Boundary terms in a cluster bound for the spinless t–V model on the stacked kagome lattice at n = 2/3

Spinless fermions move on an infinite three-dimensional lattice with sites A, B and C in each cell. Each cell's bonds, with the far end's cell offset in brackets, are of two types:
  α: A–B, A–C, B–C, B–A(1,0,0), C–A(0,1,0), B–C(1,−1,0), with t = 1, V = 3
  β (between layers): A–A(0,0,1), B–B(0,0,1), C–C(0,0,1), with t = 0.5, V = 1.5
Each site has six bonds.

  H = Σ_bonds [−t T_ij + V n_i n_j],

with T_ij = c†_i c_j + h.c. and n_i = c†_i c_i. There are n = 2/3 fermions per site, or 2 per cell, and e is the ground-state energy per site.

Take the cluster A010 B010 A011 B011 C011 A012 B012 C101 A111, with sites numbered 1 to 9 in that order. Sites are named by position, so B100 is site B of cell (1,0,0). Which equalities between the means of equivalent operators raise its lower bound on e most, once the weights of H's own terms are optimized?

Bounds are rounded outwards (lower ones down, upper ones up). Gaps and percentages come from the printed numbers.

Averaging a ground state over the lattice's symmetries keeps its energy and gives equivalent terms equal means. All sites are equivalent. So if a cluster operator h has the same total coefficient, for each type of term, as one cell of H − μ Σ n_i, then 3e − 2μ = ⟨h⟩, which is at least the lowest level λ of h over all sectors of particle number. Each bound has its own best μ, and a cluster's means refer to a mixture of the lowest states of h with the right density. The cluster has the bonds α 12 34 35 45 48 49 67 89, β 13 24 36 47. Equal weights give
  h = −0.75(T_12 + T_34 + T_35 + T_45 + T_48 + T_49 + T_67 + T_89) − 0.375(T_13 + T_24 + T_36 + T_47) + 2.25(n_1 n_2 + n_3 n_4 + n_3 n_5 + n_4 n_5 + n_4 n_8 + n_4 n_9 + n_6 n_7 + n_8 n_9) + 1.125(n_1 n_3 + n_2 n_4 + n_3 n_6 + n_4 n_7) − μ[(1/3)(n_1 + n_2 + n_3 + n_4 + n_5 + n_6 + n_7 + n_8 + n_9)],
and e ≥ 0.9246 at μ ≈ 9.60. The largest sector has 126 states. Some of the means that should agree are (uncertified)
  T_12 0.567, T_34 0.095, T_35 0.461, T_45 0.242, T_48 0.254, T_49 0.254, T_89 −0.036;
  n_1 n_2 0.357, n_3 n_4 0.015, n_3 n_5 0.281, n_4 n_5 0.036, n_4 n_8 0.040, n_4 n_9 0.040, n_8 n_9 0.964;
  T_13 0.538, T_24 0.085;
  n_1 n_3 0.111, n_2 n_4 0.041;
  n_1 0.564, n_2 0.791, n_3 0.375, n_4 0.058, n_5 0.893, n_8 0.982, n_9 0.982.
The optimized weights, at μ = 12.34, round to
  h = −0.26(T_12 + T_67)/2 − 1.51 T_34 − 0.44 T_35 − 1.22 T_45 − 2.27(T_48 + T_49)/2 − 0.3 T_89 − 0.1(T_13 + T_36)/2 − 1.4(T_24 + T_47)/2 − 0.3(n_1 n_2 + n_6 n_7)/2 + 3.74 n_3 n_4 + 2.69 n_3 n_5 + 3.22 n_4 n_5 + 6.27(n_4 n_8 + n_4 n_9)/2 + 2.38 n_8 n_9 + 2.12(n_1 n_3 + n_3 n_6)/2 + 2.38(n_2 n_4 + n_4 n_7)/2 − 1.69(n_1 + n_6)/2 − 1.9(n_2 + n_7)/2 − 7 n_3 − 13.64 n_4 − 4.53 n_5 − 8.26(n_8 + n_9)/2.
With 0, 1, 2, … fermions the lowest levels are about 0.00, −14.45, −17.71, −18.742, −18.739, −18.741, −18.746, −18.744, −18.743, −14.52. The proved minimum gives e ≥ [−18.7463 + 12.34 × 2]/3 = 1.9779. A separate certificate, not shown, has less rounded coefficients, and its own minimum over all particle numbers gives 1.9791.

Upper bounds come from trial states. Uncorrelated sites, filled at random, have energy 10/3. A Hartree–Fock state in a doubled cell (densities that differ by up to 0.82 on equivalent sites) gives e ≤ 2.2357. Separate rods holding 16/27 of the bonds, in matrix-product states of bond dimension 50, give e ≤ 2.3789. A gap is the distance from a lower bound to 2.2357, relative to the energy 10/3 − 2.2357 ≈ 1.0976 gained over the uncorrelated sites.

If operators F and G are equivalent in the lattice, a multiple of F − G may be added to h, and the best one forces ⟨F⟩ = ⟨G⟩. Below, operators are averaged over the permutations generated by (1 6)(2 7). For the five types of operator whose means disagree most, among simple ones on up to three orbitals, imposing just the most violated relation gives
  n_5 T_27 − n_5 T_16, with mean 0.219: e ≥ 1.9809;
  n_1 T_27 − n_2 T_16, with mean 0.217: e ≥ 1.9808;
  n_5 T_14 − n_2 T_15, with mean 0.183: e ≥ 1.9853;
  T_27 − T_16, with mean 0.164: e ≥ 1.9801;
  T_14 − T_15, with mean 0.156: e ≥ 1.9842.
Each step below makes such trials and keeps the best, reoptimizing all coefficients. An arrow is a translation, and ~ another symmetry.
step | F | G | their sites | ⟨F⟩, ⟨G⟩ before | both after | lower bound | its rise as a share of the starting gap
1 | n_5 T_14 | n_2 T_15 | C011 A010 B011 ~ B010 A010 C011 | 0.019, −0.164 | −0.018 | 1.9853 | 2.4%
2 | n_1 T_45 | n_2 T_89 | A010 B011 C011 ~ B010 C101 A111 | 0.130, −0.005 | 0.120 | 1.9968 | 4.5%
3 | n_2 T_15 | n_1 T_25 | B010 A010 C011 ~ A010 B010 C011 | −0.007, −0.124 | −0.034 | 2.0060 | 3.6%
4 | n_2 T_89 | n_2 T_35 | B010 C101 A111 ~ B010 A011 C011 | 0.116, 0.048 | 0.100 | 2.0089 | 1.1%
5 | n_2 T_16 | n_1 T_27 | B010 A010 A012 ~ A010 B010 B012 | 0.008, −0.091 | −0.073 | 2.0099 | 0.4%
6 | n_2 n_8 n_9 | n_1 n_2 n_5 | B010 C101 A111 ~ A010 B010 C011 | 0.344, 0.266 | 0.324 | 2.0240 | 5.5%
7 | n_1 n_5 n_6 | n_1 n_4 n_6 | A010 C011 A012 ~ A010 B011 A012 | 0.475, 0.386 | 0.419 | 2.0247 | 0.3%
8 | n_4 T_16 | n_5 T_27 | B011 A010 A012 ~ C011 B010 B012 | −0.023, −0.075 | −0.032 | 2.0255 | 0.3%
9 | n_3 T_14 | n_4 T_23 | A011 A010 B011 ~ B011 B010 A011 | −0.082, −0.138 | −0.093 | 2.0273 | 0.7%

At step 6 the largest mismatch, 0.089 between n_3 T_89 and n_5 T_89, would have gained 0.0009, against 0.0141 for the one kept.

Optimizing the weights of H's terms imposes 20 relations and gives 1.9791. Whole families add to that:
family | more relations | lower bound | share of that gap closed
+ n_k n_i n_j | 28 | 2.0145 | 14%
+ n_i n_j | 8 | 2.0007 | 8.4%
+ T_ij | 8 | 1.9932 | 5.5%
+ the families on up to two orbitals together | 16 | 2.0150 | 14%
+ the families on up to three orbitals together | 130 | 2.0507 | 28%
The single families' largest mismatches at the optimized weights are n_2 n_7 n_8 0.442 against n_1 n_5 n_6 0.311; n_2 n_7 0.561 against n_1 n_6 0.468; T_27 −0.055 against T_16 −0.219.
The last row includes 86 relations from families that were not tried alone. The last row took 14 s from a warm start, and the nine chosen relations reach 67% of its gain over their starting point.

The gap 0.1850 of the best bound splits among the terms of H by the difference of their uncertified means:
term | coefficient per site | mean in the bound | in the best trial state | part of the gap
T_ij on α bonds | −2 | 0.2922 | 0.2002 | 0.184
n_i n_j on α bonds | 6 | 0.3657 | 0.3584 | −0.044
T_ij on β bonds | −0.5 | 0.2200 | 0.0977 | 0.061
n_i n_j on β bonds | 1.5 | 0.3673 | 0.3565 | −0.016

Result: 2.0507 ≤ e ≤ 2.2357, a gap of 17%. The lower bound comes from adding the families on up to three orbitals together, by a separate certificate that is not shown.